Bose–Hubbard model on the kagome lattice at filling 1/2

Each site of the infinite kagome lattice (corner-sharing triangles) holds any number of bosons, n = b†b. A site has 4 neighbours.
H = −Σ_⟨ij⟩ K_ij + Σ u_i, with K_ij = b_i†b_j + h.c. and u = 15n(n − 1).
Bound e, the lowest energy per site at mean density ⟨n⟩ = 1/2.

Bounds and percentage ranges are rounded outwards (lower ends down, upper ends up). Gaps and other percentages come from the printed numbers.

Anderson's bound writes H as a sum of overlapping cluster Hamiltonians h, each at least its lowest level. Single bonds need no chemical potential here. Each h conserves N = Σ n, so small N can be diagonalized (levels at or near the minimum are rounded down, to certified floors). For the tail of large N, h is bounded by a sum of one-site floors, since ±K_ij ≤ n_i + n_j.
A bond has h = −K₁₂ + ¼(u₁ + u₂). On |1, 1⟩, |2, 0⟩ (symmetrized) it is [0, −2; −2, 15/2]. For N = 0…2 the lowest levels are 0, −1.0001, −0.5. For whole n the floor is 3.75n² − 4.75n ≥ 5n − 6 on each end, so h ≥ 5N − 12, which is at least 3 from N = 3 on. So e ≥ 2 × (−1.0001) ≥ −2.001.

For the star of bonds around a site, let h be 0.51u + 0.38n at the centre, plus the mean of 0.49u + 0.35n − 2K over its 4 neighbours. For N = 0…5 the lowest levels are 0, −0.777, −1.014, −1.0135, −0.773, 0.055. For whole n the floor is 7.65n² − 9.27n ≥ 3n − 4.62 on the centre and 1.8375n² − 2.25n ≥ 3n − 3.4125 on each of 4 tips, so h ≥ 3N − 18.27, which is at least −0.27 from N = 6 on. The stars add up to H with u replaced by u + 0.73n, so e ≥ −0.365 − 1.014 ≥ −1.379.

Trial states bound e from above. The best Gutzwiller product of one-site states that was found has probabilities P(0), P(1), … ≈ 0.505, 0.490, 0.005, <0.001, … with |⟨b⟩| = 0.57. From its unrounded amplitudes, on-site energy 0.1407 and hopping −1.2796 give e ≤ −1.138. Products of clusters of 2 sites, holding 1/4 of the bonds, give −1.159. Those of 3 sites, holding 1/2 of the bonds, give −1.187.

In the table, a cluster's bonds first have equal weights within a class, each with its share of its ends. Then each u, n and bond gets its own weight. The chemical potential is optimized for every entry. Sectors up to the listed N are certified one by one, on symmetric states, which hold the lowest level by Perron–Frobenius. A double star is a bond and every bond that touches it. A star's rim is the bonds among its tips. 'With all neighbours' adds every adjacent site, and all bonds among them. Gaps from the reweighted bounds to −1.187 are relative to T = 1.32, the size of the hopping energy in the cluster product.
clusters | sites | N ≤ | states in the largest sector | e ≥ (equal) | e ≥ (reweighted) | gap | seconds
bonds | 2 | 24 | 13 | −2.001 | −2.001 | 62% | 0.07
triangles | 3 | 5 | 5 | −1.487 | −1.487 | 23% | 0.04
stars | 5 | 8 | 53 | −1.379 | −1.379 | 15% | 0.1
stars with their rims | 5 | 8 | 92 | −1.404 | −1.377 | 14% | 0.2
double stars | 7 | 10 | 1508 | −1.349 | −1.339 | 12% | 0.8
bonds with all neighbours | 7 | 10 | 1508 | −1.374 | −1.339 | 12% | 0.8
triangles with all neighbours | 9 | 13 | 8084 | −1.361 | −1.314 | 9.6% | 2

Once averaged over the lattice's symmetries, a state has the same ⟨n⟩, ⟨u⟩ and ⟨K⟩ throughout each class, and reweighting exploits that. The optimum of the equally weighted triangles with all neighbours has these uncertified averages:
part | averages | its best share of the class's u or K
α: 3 sites of degree 4 | ⟨n⟩ = 0.49, ⟨u⟩ = 0.124 | 0.74
β: 6 sites of degree 2 | ⟨n⟩ = 0.51, ⟨u⟩ = 0.124 | 0.26
3 bonds α–α | ⟨K⟩ = 0.66 | 0.47
6 bonds α–β | ⟨K⟩ = 0.73 | 0.52
3 bonds β–β | ⟨K⟩ = 0.85 | 0.01
After reweighting, ⟨u⟩ = 0.130 on sites and ⟨K⟩ = 0.72 on bonds. Leaving the weights of n, of u or of the bonds unoptimized gives −1.319, −1.331 or −1.360. With all weights free, also making equivalent sites agree on every P(n) up to n = 4 adds nothing visible. At the reweighted optimum (−1.314) the 9-site cluster has N = 4 and 5 with weights 0.50 and 0.50, and P(n) ≈ 0.505, 0.491, 0.004, <0.001, … on a site of degree 4, against 0.505, 0.491, 0.004, <0.001, … in the cluster product. Thus −1.314 ≤ e ≤ −1.187, and the Gutzwiller bound is too high by 3.7% to 14% of T.

With the hopping scaled by s, using reweighted triangles with all neighbours:
s | e ≥ | Gutzwiller e ≤ | its largest |⟨b⟩|
1/4 | −0.302 | −0.258 | 0.52
1/2 | −0.622 | −0.534 | 0.53
3/4 | −0.960 | −0.827 | 0.55
5/4 | −1.682 | −1.467 | 0.58
3/2 | −2.062 | −1.812 | 0.59
2 | −2.857 | −2.545 | 0.62
As e is concave in s, the true hopping energy at s = 1 is at least (−2.857 + 1.187)/1 = −1.67 and at most (−1.187 + 0.302)/0.75 = −1.18.